Zero-energy scattering off a soft barrier

(a) In three dimensions H = −∇² + V (ħ²/2m = 1), with V = 2/r − 2r for r < 1 and V = 0 beyond. The regular zero-energy solution with ℓ = 0 has the radial part 1 − a/r outside. Enclose a.
(b) The regular zero-energy solution with ℓ = 1 has the radial part r(1 − a/r³) outside. The rest is as in (a).
(c) The regular zero-energy solution with ℓ = 2 has the radial part r²(1 − a/r⁵) outside. The rest is as in (a).

Bounds are rounded outwards (lower ones down, upper ones up). Gaps and percentages come from the rounded numbers as printed.

(a) Write that part as f. Then f + Kf = 1, where K takes each rⁿ in Vf to (n + 3 − rⁿ⁺²)/((n + 2)(n + 3)). K is positive for the product (f, g) = ∫Vfg r²dr, and a = (1, (1 + K)⁻¹1). The Born terms are mₖ = (1, Kᵏ1).

m₀ = (1, 1) = 1 − 1/2 = 1/2. As K ≥ 0, a ≤ 1/2 = 0.5.

K1 = 4/3 − r + r³/6, so m₁ = (1, K1) = 4/3 − 2/3 − 2/3 + 7/15 − 1/21 = 44/105. Schwinger's a ≥ 2(1, g) − (g, (1 + K)g) with constant g gives a ≥ m₀²/(m₀ + m₁) = (1/2)²/(193/210) = 105/386 > 0.27202.

m₂ = (K1, K1) = 16/9 − 16/9 − 7/18 + 56/45 − 4/9 − 8/63 + 13/144 − 1/180 = 1859/5040. The same step on m₀ − a = (1, K(1 + K)⁻¹1) gives a ≤ m₀ − m₁²/(m₁ + m₂) = 1/2 − (44/105)²/(3971/5040) = 7003/25270 < 0.27713.

So 0.27202 ≤ a ≤ 0.27713, a gap of 1.8% of a itself. Numerically (uncertified) a ≈ 0.276485. On the same scale the lower bound misses it by 1.6%, and the upper bounds 0.50000 and 0.27713 by 81% and 0.23%. The partial sums of the Born series Σ(−1)ᵏmₖ are 0.500, 0.0810 and 0.450.

(b) Write that part as rf. Then f + Kf = 1, where K takes each rⁿ in Vf to ((n + 5)/3 − rⁿ⁺²)/((n + 2)(n + 5)). K is positive for the product (f, g) = (1/3)∫Vfg r⁴dr, and a = (1, (1 + K)⁻¹1).

m₀ = (1, 1) = 1/6 − 1/9 = 1/18. As K ≥ 0, a ≤ 1/18 < 0.055556.

K1 = 4/9 − r/2 + r³/9, so m₁ = (1, K1) = 2/27 − 1/15 − 4/81 + 11/189 − 2/243 = 68/8505. Schwinger's a ≥ 2(1, g) − (g, (1 + K)g) with constant g gives a ≥ m₀²/(m₀ + m₁) = (1/18)²/(1081/17010) = 105/2162 > 0.048566.

m₂ = (K1, K1) = 8/243 − 8/135 + 17/2916 + 88/1701 − 13/432 − 16/2187 + 2/243 − 1/1458 = 1669/1224720. The same step on m₀ − a = (1, K(1 + K)⁻¹1) gives a ≤ m₀ − m₁²/(m₁ + m₂) = 1/18 − (68/8505)²/(11461/1224720) < 0.048725.

So 0.048566 ≤ a ≤ 0.048725, a gap of 0.33% of a itself. Numerically (uncertified) a ≈ 0.0487163. On the same scale the lower bound misses it by 0.31%, and the upper bounds 0.055556 and 0.048725 by 14% and 0.018%. The partial sums of the Born series Σ(−1)ᵏmₖ are 0.0556, 0.0476 and 0.0489.

(c) Write that part as r²f. Then f + Kf = 1, where K takes each rⁿ in Vf to ((n + 7)/5 − rⁿ⁺²)/((n + 2)(n + 7)). K is positive for the product (f, g) = (1/5)∫Vfg r⁶dr, and a = (1, (1 + K)⁻¹1).

m₀ = (1, 1) = 1/15 − 1/20 = 1/60. As K ≥ 0, a ≤ 1/60 < 0.0166667.

K1 = 4/15 − r/3 + r³/12, so m₁ = (1, K1) = 4/225 − 2/105 − 1/75 + 1/54 − 1/330 = 46/51975. Schwinger's a ≥ 2(1, g) − (g, (1 + K)g) with constant g gives a ≥ m₀²/(m₀ + m₁) = (1/60)²/(3649/207900) = 231/14596 > 0.0158262.

m₂ = (K1, K1) = 16/3375 − 16/1575 + 1/500 + 4/405 − 1/150 − 4/2475 + 1/480 − 1/5040 = 1513/24948000. The same step on m₀ − a = (1, K(1 + K)⁻¹1) gives a ≤ m₀ − m₁²/(m₁ + m₂) = 1/60 − (46/51975)²/(23593/24948000) < 0.0158384.

So 0.0158262 ≤ a ≤ 0.0158384, a gap of 0.077% of a itself. Numerically (uncertified) a ≈ 0.01583804. On the same scale the lower bound misses it by 0.075%, and the upper bounds 0.0166667 and 0.0158384 by 5.2% and 0.0023%. The partial sums of the Born series Σ(−1)ᵏmₖ are 0.0167, 0.0158 and 0.0158.